Delsarte–Yudin and Cohn–Woo three-point bounds for 19 particles on the sphere S² with the Riesz repulsion 1/r²

N = 19 classical particles lie on the unit sphere in ℝ³, and r is the chord between two. The energy E sums 1/r² over all 171 pairs, and E₀ is its minimum.

Bounds are rounded outwards (lower ones down, upper ones up) after allowing for numerical error, which can move even a round value. The percentages that pairs and triples leave or close come from the printed bounds.

With t = x·y = 1 − r²/2, a pair has f(t) = 1/(2 − 2t). The zonal polynomials of S² are P₁ = t, P₂ = (3t² − 1)/2, P₃ = (5t³ − 3t)/2, P₄ = (35t⁴ − 30t² + 3)/8, P₅ = (63t⁵ − 70t³ + 15t)/8, P₆ = (231t⁶ − 315t⁴ + 105t² − 5)/16, P₇ = (429t⁷ − 693t⁵ + 315t³ − 35t)/16, … By the addition theorem, each structure factor S_k = 1 + (2/19) Σ_pairs P_k(t) is a sum of squares. For h = Σ c_k P_k,
E = 180.5 c₀ − 9.5 h(1) + Σ_pairs (f − h) + 9.5 Σ_(k≥1) c_k S_k,
so E₀ ≥ 180.5 c₀ − 9.5 h(1) if h ≤ f and c₁, c₂, … ≥ 0.

Where should h touch f? The uniform moments are ⟨t^j⟩ = 0, 1/3, 0, 1/5, 0, 1/7, 0, … If S₁ to S_m vanished, a particle's 18 partners would have Σ t^j = 19⟨t^j⟩ − 1 = −1, 16/3, −1, 14/5, −1, 12/7, −1, … up to j = m. Rule m, the Gauss or Radau quadrature for these sums, puts w partners at each root t of a polynomial. As f's derivatives are nonnegative, its Hermite interpolant there is an h ≤ f. Each has c_k ≥ 0, and proves E₀ ≥ 9.5 Σ w f. The last column is the rule's own 1 + Σ w P_(m+1)(t), which no real configuration can make negative. All entries are calculated from the unrounded t and w.
m | polynomial | t (w) | f(t) | lower bound | S_(m+1)
1 | 18t + 1 | −1/18 (18) | 0.4737 | 80.9 | −7.9
2 | (t + 1)(51t − 13) | −1 (4.45), 0.255 (13.55) | 0.2500, 0.6711 | 96.9 | −8.1
3 | 45t² + 6t − 13 | −0.608 (8.82), 0.475 (9.18) | 0.3109, 0.9523 | 109.12 | −4.9
4 | (t + 1)(65t² − 14t − 13) | −1 (1.92), −0.352 (8.92), 0.568 (7.16) | 0.2500, 0.3697, 1.157 | 114.54 | −4.3
5 | 50t³ + 15t² − 24t − 3 | −0.804 (4.6), −0.120 (7.62), 0.624 (5.79) | 0.2771, 0.4466, 1.329 | 117.45 | −1.9
6 | (t + 1)(245t³ + 15t² − 105t − 3) | −1 (0.89), −0.672 (4.98), −0.029 (6.77), 0.639 (5.36) | 0.2500, 0.2991, 0.4861, 1.386 | 118.114 | 0.95
At m = 7, 105t⁴ + 140t³ − 30t² − 60t − 3 has a root outside (−1, 1). Rule 6 has S₈ = 6.8, S₉ = −0.86, S₁₀ = −0.66, S₁₁ = 0.30, S₁₂ = 1.0. Imposing S_k ≥ 0 up to k = 22 gives 118.217.

For an explicit h of degree 6, round the nodes to −1, −0.65, −0.65, −0.05, −0.05, 0.65, 0.65 (doubled where h is tangent). Calculated unrounded and shown to 5 decimals, f's divided differences are
order 0: 0.25, 0.30303, 0.30303, 0.47619, 0.47619, 1.42857, 1.42857
order 1: 0.15152, 0.18365, 0.2886, 0.45351, 1.36054, 4.08163
order 2: 0.09183, 0.17491, 0.27486, 1.29576, 3.88727
order 3: 0.08745, 0.16658, 0.78531, 3.70216
order 4: 0.08329, 0.47594, 2.24373
order 5: 0.23797, 1.35984
order 6: 0.67992
h = 0.25 + 0.15152(t + 1) + 0.09183(t + 1)(t + 0.65) + 0.08745(t + 1)(t + 0.65)² + 0.08329(t + 1)(t + 0.65)²(t + 0.05) + 0.23797(t + 1)(t + 0.65)²(t + 0.05)² + 0.67992(t + 1)(t + 0.65)²(t + 0.05)²(t − 0.65)
= 0.4997 + 0.48726t + 0.35519t² + 0.29271t³ + 0.92299t⁴ + 1.42783t⁵ + 0.67992t⁶
= 0.89982 + 1.27481 P₁ + 1.08798 P₂ + 0.75167 P₃ + 0.42289 P₄ + 0.18131 P₅ + 0.04709 P₆.
Here f − h = (t + 1)(t + 0.65)²(t + 0.05)²(t − 0.65)² f⁽⁷⁾(ξ)/5040 ≥ 0, h(1) = 4.6656 and E₀ ≥ 118.09.

Could real particles follow rule 6? Call its shells A, B, C, D. The polynomials ℓ_a = Σ ℓ_ak P_k that are 1 on shell a and 0 on the others are −0.0156 − 0.3281 P₁ − 0.0781 P₂ − 0.7656 P₃, 0.403 − 0.1045 P₁ + 0.9377 P₂ + 1.4453 P₃, 0.2043 − 0.4869 P₁ − 1.6495 P₂ − 0.9584 P₃, 0.4083 + 0.9195 P₁ + 0.7899 P₂ + 0.2787 P₃. Sums of their products would be uniform averages, so a pair in shell c, at t, would carry 19 Σ ℓ_ak ℓ_bk P_k(t)/n_k − ℓ_a(1)δ_bc − ℓ_b(1)δ_ac triangles with the other sides a and b, where n_k = 1, 3, 5, 7 counts harmonics. The table uses the unrounded t and ℓ, and takes each triangle on one of its sides.
ab on c | Gram determinant | count
AA on A | −4 | 0.13
AB on A | −2.795 | −0.293
AC on A | −1.058 | 0.316
AD on A | −0.13 | −0.262
BB on A | −1.806 | 0.689
BC on A | −0.491 | −0.876
BD on A | −0.001 | 5.457
CC on A | −0.003 | 7.138
CD on A | −0.373 | 0.194
DD on A | −1.634 | −0.027
BB on B | −0.961 | −0.317
BC on B | 0.07 | 2.259
BD on B | 0.266 | 1.911
CC on B | 0.546 | 2.239
CD on B | 0.164 | 2.432
DD on B | −0.818 | 0.042
CC on C | 0.998 | 1.48
CD on C | 0.591 | 1.708
DD on C | 0.159 | 1.841
DD on D | 0.297 | 2.001
The count is negative for AB on A, AD on A, BC on A, DD on A and BB on B. The count is positive, although a negative determinant forbids the triangle, for AA on A, AC on A, BB on A, BD on A, CC on A, CD on A and DD on B.

For three distinct particles x, y, z let u = x·y, v = x·z, p = y·z − uv and q = (1 − u²)(1 − v²). The zonal polynomials of the azimuths about x become Q₀ = 1, Q₁ = p, Q₂ = 2p² − q, Q₃ = 4p³ − 3pq, Q₄ = 8p⁴ − 8p²q + q², Q₅ = 16p⁵ − 20p³q + 5pq², … Averaged over triples, M_k[i, j] = 17⟨u^i v^j Q_k⟩ + ⟨u^(i+j) (1 − u²)^k⟩ is positive semidefinite, by the same addition theorem, and the Gram determinant requires q ≥ p². A semidefinite program adds this up to total degree D, and interval arithmetic verifies its bound.
D | moments | nearest shells t (w) with w > 0.06, uncertified | lower bound | seconds
12 | 101 | …, −0.67 (4.2), −0.16 (3.2), 0.06 (4), 0.64 (5.2), 0.66 (0.1) | 118.218 | 0.98
14 | 146 | …, −0.19 (2.3), 0.02 (4.5), 0.3 (0.3), 0.63 (3.6), 0.67 (1.6) | 118.333 | 2.9
16 | 203 | …, −0.16 (3.2), 0.07 (3.7), 0.46 (0.4), 0.64 (4.4), 0.7 (0.5) | 118.446 | 12

The best of 1000 numerical descents has, numerically, the point group C2, 10 kinds of site and the Delaunay coordinations 5 (×12), 6 (×7), with t from −0.992 to 0.704. Its verified energy gives 118.446 ≤ E₀ ≤ 118.826. Pairs alone leave 0.51% of the upper bound. Triples close 0.2% of that at D = 12, 19.0% at D = 14 and 37.6% at D = 16, leaving 0.32%.

At D = 16 the gain over pairs (uncertified) falls to 24% without M₁, 46% without M₂, 38% without M₃, 80% without M₄ and 73% without M₅. It stays above 95% without any one of q ≥ p² and M₀. These tests don't cover the other constraints. S₁ to S₁₀ are 0, 0.0017, 0, 0.0020, 0.00018, 0.096, 1.7, 4.6, 0.45, 0 in the relaxed optimum (where 0 means under 10⁻⁴) and 3.8×10⁻⁸, 0.0023, 0.0039, 0.014, 0.015, 0.15, 2.0, 3.7, 0.72, 0.15 in the trial. On the trial, the certificate's slack comes from penalized triangles (61%), M₁ (12%), M₂ (7%), M₀ (7%) and smaller terms (13%). No pair's slack can exceed the gap, so interval bounds on it show that a ground state has every r ≥ 0.43.